Orientation of ⁷⁵As³¹P in 400 kV/cm and 200 GW/cm²

Treat ⁷⁵As³¹P as a rigid linear rotor with B = 5.63 GHz. A static field of 400 kV/cm acts on its dipole of 0.45 D, and a nonresonant laser of 200 GW/cm², polarized along that field, acts on its polarizability anisotropy of 5.3 Å³ (B3LYP/def2-TZVPPD). The coupling is 0.5034 GHz per D·kV/cm and 0.3163 GHz per Å³·GW/cm². In units of B, rounded, with constants dropped and nuclear spin ignored,

H = J² − 16.1 cos θ − 59.6 cos²θ,

where θ is the angle between axis and field. The angular momentum J has projection M = 3 on the field. Bound the lowest energy E in this sector, and its ⟨cos θ⟩. All claims are about this model, not about experiment.

Bounds, including derived ones and the tabulated min U and max U, are rounded outwards (lower ones down, upper ones up). Slacks come from the printed numbers.

Put c = cos θ and write the state's θ dependence as (1 − c²)^(3/2)f(c). Then H takes f to −(1 − c²)f″ + 8cf′ + (12 − 16.1c − 59.6c²)f. Dropping the derivatives gives E ≥ −63.70, from c = 1. The field-free state f = 1 has ⟨c⟩ = 0 and ⟨c²⟩ = 1/9, so E ≤ 5.38.

For f = exp(∫W dc) the local energy is

U = 12 − 16.1c − 59.6c² + 8cW − (1 − c²)(W′ + W²),

and Barta's inequalities put E between its least and greatest values on [−1, 1]. The least is concave in W, so finding a good polynomial W is a convex problem.

W = 2 gives U = 8 − 0.1c − 55.6c², with minima −47.5 at c = −1 and −47.7 at c = 1.

W = 2.5 + 4.6c gives U = 1.15 − 19.1c − 33.11c² + 23c³ + 21.16c⁴, with minima −14.70 at c = −1 and −15.50 at c = 0.72.

W = 3.944 + 4.206c − 1.935c² gives U ≈ −7.7611 − 13.8549c − 8.618c² + 30.1041c³ − 1.3171c⁴ − 16.2772c⁵ + 3.7442c⁶, with minima −13.980 at c = −0.98, −13.983 at c = 0.66 and −13.980 at c = 1.

In the table, Ritz's upper bound uses a polynomial f of one degree more than W. Degree 25 gives E ≤ −13.74518796, which is 19.1 below the field-free state's energy. Slack is the distance from min U up to that bound, relative to 19.1. The moments are those of the dual optimum, an uncertified distribution on the lowest points of U.

degree of W | min U | slack | max U | Ritz | ⟨c⟩ | ⟨c²⟩ | time
0 | −48 | 179% | 9 | 0 | 0.000 | 1.000 | 20 ms
1 | −15.5 | 9.2% | 4 | −7.2 | 0.666 | 0.539 | 40 ms
2 | −13.99 | 1.3% | −5.1 | −10.9 | 0.700 | 0.523 | 80 ms
3 | −13.762 | 0.088% | −9.7 | −12.77 | 0.706 | 0.522 | 100 ms
5 | −13.74546 | 0.0014% | 6 | −13.689 | 0.707 | 0.522 | 200 ms
7 | −13.745200 | 6.3×10⁻⁵% | 24 | −13.7439 | 0.707 | 0.522 | 300 ms
10 | −13.7451909 | 1.5×10⁻⁵% | −11.3 | −13.7451869 | 0.707 | 0.522 | 600 ms

The state of degree 25 has ⟨c⟩ = 0.707 and ⟨c²⟩ = 0.522. Altogether −13.7451909 ≤ E ≤ −13.74518796, or about −77.39 GHz for ⁷⁵As³¹P. Barta's lower bound is closer than Ritz's upper one at degree 1, 2, 3, 5 and 7. The constant W = 16.1/8 would make U flat, and the bound exact, if the cos²θ coupling were W² ≈ 4.05 in place of 59.6.

E is concave in the coupling x = 16.1 of cos θ, with slope −⟨cos θ⟩. Lower bounds on either side (each from its own W), with the Ritz bound at x (rounded up), therefore enclose the slope. W of degree 0 gives E ≥ −50 at x = −13.9 and E ≥ −48 at 46.1, so (−50 + 13)/30 ≤ ⟨cos θ⟩ ≤ (−13 + 48)/30, or −1.3 ≤ ⟨cos θ⟩ ≤ 1.2 (which says nothing). W of degree 1 gives E ≥ −9 at x = 6.1 and E ≥ −22.3 at 26.1, so (−9 + 13.7)/10 ≤ ⟨cos θ⟩ ≤ (−13.7 + 22.3)/10, or 0.47 ≤ ⟨cos θ⟩ ≤ 0.86. W of degree 10 gives E ≥ −13.7239894 at x = 16.07 and E ≥ −13.7663943 at 16.13, so (−13.7239894 + 13.7451879)/0.03 ≤ ⟨cos θ⟩ ≤ (−13.7451879 + 13.7663943)/0.03, or 0.70661 ≤ ⟨cos θ⟩ ≤ 0.70688. The mean dipole of ⁷⁵As³¹P along the field is between 0.31797 and 0.31810 D.

Gaps and ratios use the printed bounds unless stated. Intermediate decimals and uncertified values are each rounded from full precision. The final lower bound is the table's at degree 10.